Bound states of a network with eleven attractive vertices and one lead

The wires are BD, DE, DF, EH, FI, IL of length 1; AB, AC, CM, EG, GJ, JK, JM of length 2. A half-infinite lead starts at E. A continuous ψ has the energy ∫ψ′² + Σαψ(vertex)², with α = −2 at A, B, D, H and I; α = −1 at C, E, F, G, J and M; α = 0 at K and L. Count the levels λ = −κ² below the continuum, and bound them.

Bounds on λ and κ are rounded outwards (lower ones down, upper ones up), and for the supersolution κ coth κℓ is rounded down and κ/sinh κℓ up. Percentages and factors come from the printed bounds, and are rounded up.

For given vertex values, named after the vertices, the least energy is approached with ψ linear on the wires and nearly constant on the leads:

−A² − B²/2 + D² + 3E²/2 + F² − H² + J²/2 + K²/2 + L² − AB − AC − 2BD − CM − 2DE − 2DF − EG − 2EH − 2FI − GJ − 2IL − JK − JM
= −(H + E)² + (1/2)(K − J)² + (L − I)² − (I + F)² + 2(F − D/2)² − (A + B/2 + C/2)² − (1/4)(B − C + 4D)² + (1/2)(C − 2D − M)² + (5/2)(D − 2E/5 − 2M/5)² + (21/10)(E − 5G/21 − 4M/21)² − (5/42)(G + 21J/5 + 4M/5)² + (21/10)(J − M/21)² − (19/21)M².

With six negative squares, there are exactly six negative levels.

Cutting every wire at its midpoint lowers all levels, and forcing ψ = 0 at a vertex's neighbours raises the lowest. Either way, each attractive vertex is left at the centre of a star, whose κ solves one equation.

vertex | cut star | pinned star
A | κ[2 tanh(κ)] = 2, κ ≤ 1.2 | κ[2 coth(2κ)] = 2, κ ≥ 0.957
B | κ[tanh(κ/2) + tanh(κ)] = 2, κ ≤ 1.362 | κ[coth(κ) + coth(2κ)] = 2, κ ≥ 0.742
C, G, M | κ[2 tanh(κ)] = 1, κ ≤ 0.772 | unbound: Σ1/ℓ = 1 ≥ 1
D | κ[3 tanh(κ/2)] = 2, κ ≤ 1.223 | unbound: Σ1/ℓ = 3 ≥ 2
E | κ[1 + 2 tanh(κ/2) + tanh(κ)] = 1, κ ≤ 0.509 | unbound: Σ1/ℓ = 5/2 ≥ 1
F | κ[2 tanh(κ/2)] = 1, κ ≤ 1.044 | unbound: Σ1/ℓ = 2 ≥ 1
H | κ[tanh(κ/2)] = 2, κ ≤ 2.4 | κ[coth(κ)] = 2, κ ≥ 1.91
I | κ[2 tanh(κ/2)] = 2, κ ≤ 1.544 | unbound: Σ1/ℓ = 2 ≥ 2
J | κ[3 tanh(κ)] = 1, κ ≤ 0.612 | unbound: Σ1/ℓ = 3/2 ≥ 1

So −5.76 ≤ λ₁ ≤ −3.64.

For given vertex values, the least energy plus κ²∫ψ² is a quadratic form. Its matrix Q has the diagonal α + κ×(leads) + Σκ coth κℓ and the off-diagonals −κ/sinh κℓ. At κ = 1.97, (κ coth κℓ, κ/sinh κℓ) is (2.048, 0.561) for ℓ = 1; (1.971, 0.077) for ℓ = 2. Rounded down and applied to (1, 1, 1, 1, 5, 1, 1, 59, 1, 1, 1, 1, 1), Q gives

A: 1.942×1 − 0.077×(1 + 1) = 1.788
B: 2.019×1 − 0.077×1 − 0.561×1 = 1.381
C: 2.942×1 − 0.077×(1 + 1) = 2.788
D: 4.144×1 − 0.561×(1 + 5 + 1) = 0.217
E: 7.037×5 − 0.561×(1 + 59) − 0.077×1 = 1.448
F: 3.096×1 − 0.561×(1 + 1) = 1.974
G: 2.942×1 − 0.077×(5 + 1) = 2.48
H: 0.048×59 − 0.561×5 = 0.027
I: 2.096×1 − 0.561×(1 + 1) = 0.974
J: 4.913×1 − 0.077×(1 + 1 + 1) = 4.682
K: 1.971×1 − 0.077×1 = 1.894
L: 2.048×1 − 0.561×1 = 1.487
M: 2.942×1 − 0.077×(1 + 1) = 2.788

Such a positive vector with no negative row (a supersolution) makes Q positive semidefinite, so λ₁ ≥ −3.8809. In general Q has one negative pivot for each level below −κ². Take the pivots from A to M.

At κ = 1.967 they are 1.94, 2.01, 2.93, 3.98, 6.95, 3.01, 2.94, 0.00014, 1.98, 4.90, 1.97, 1.89, 2.93, and at 1.966 the negative one is H's −0.00082, so −3.8691 ≤ λ₁ ≤ −3.8651.
At κ = 1.214 they are 0.466, 0.582, 1.35, 1.26, 3.85, 1.34, 1.45, −0.723, 0.435, 2.67, 1.22, 0.0099, 1.39, and at 1.213 the negative ones are H's −0.72 and L's −0.0037, so −1.4738 ≤ λ₂ ≤ −1.4713.
At κ = 1.107 they are 0.268, 0.288, 0.869, −0.675, 5.00, 2.56, 1.25, −0.769, 0.497, 2.35, 1.11, 0.019, 0.715, and at 1.106 the negative ones are D's −0.74, H's −0.77 and L's −0.0029, so −1.2255 ≤ λ₃ ≤ −1.2232.
At κ = 0.878 they are −0.136, 0.895, 1.01, 0.366, 1.17, −4.48, 0.852, −0.851, 0.768, 1.68, 0.874, 0.230, 0.073, and at 0.877 the negative ones are A's −0.14, F's −5.1, H's −0.86 and M's −0.074, so −0.7709 ≤ λ₄ ≤ −0.7691.
At κ = 0.616 they are −0.539, 0.140, 0.163, −27.4, 2.63, 1.28, 0.402, −1.26, −0.443, 0.823, 0.543, 3.11, 0.0028, and at 0.615 the negative ones are A's −0.54, D's −29, H's −1.3, I's −0.45 and M's −0.0018, so −0.3795 ≤ λ₅ ≤ −0.3782.
At κ = 0.384 they are −0.811, −0.102, 1.07, 4.98, 1.88, 0.887, 0.078, −2.21, −0.978, −0.964, 0.809, 2.04, 0.0033, and at 0.383 the negative ones are A's −0.81, B's −0.10, H's −2.2, I's −0.98, J's −0.98 and M's −0.0014, so −0.14746 ≤ λ₆ ≤ −0.14668.

Against those upper bounds, κ² of the deepest cut stars overstates the binding energies by at most 50%, 63%, 52%, 95%, a factor of 3.9 and a factor of 7.5, and the supersolution, with κ set just above the numerical ground state's, overstates the first by at most 0.41%.

With R the inverse of the zero-energy form's matrix, changing one α by −1/Rᵥᵥ makes that form singular, and a level passes through zero.

vertex | α | Rᵥᵥ | the count becomes
A | −2 | −21/19 | 5 for α ≥ −23/21 ≈ −1.10
B | −2 | −3/19 | 5 for α ≥ 13/3
C | −1 | 9/19 | 7 for α < −28/9 ≈ −3.11
D | −2 | 6/19 | 7 for α < −31/6 ≈ −5.17
E | −1 | 9/19 | 7 for α < −28/9 ≈ −3.11
F | −1 | 11/19 | 7 for α < −30/11 ≈ −2.73
G | −1 | −21/19 | 5 for α ≥ −2/21 ≈ −0.0952
H | −2 | −10/19 | 5 for α ≥ −1/10 ≈ −0.100
I | −2 | −8/19 | 5 for α ≥ 3/8 ≈ 0.375
J | −1 | 9/19 | 7 for α < −28/9 ≈ −3.11
K | 0 | 47/19 | 7 for α < −19/47 ≈ −0.404
L | 0 | 11/19 | 7 for α < −19/11 ≈ −1.73
M | −1 | −21/19 | 5 for α ≥ −2/21 ≈ −0.0952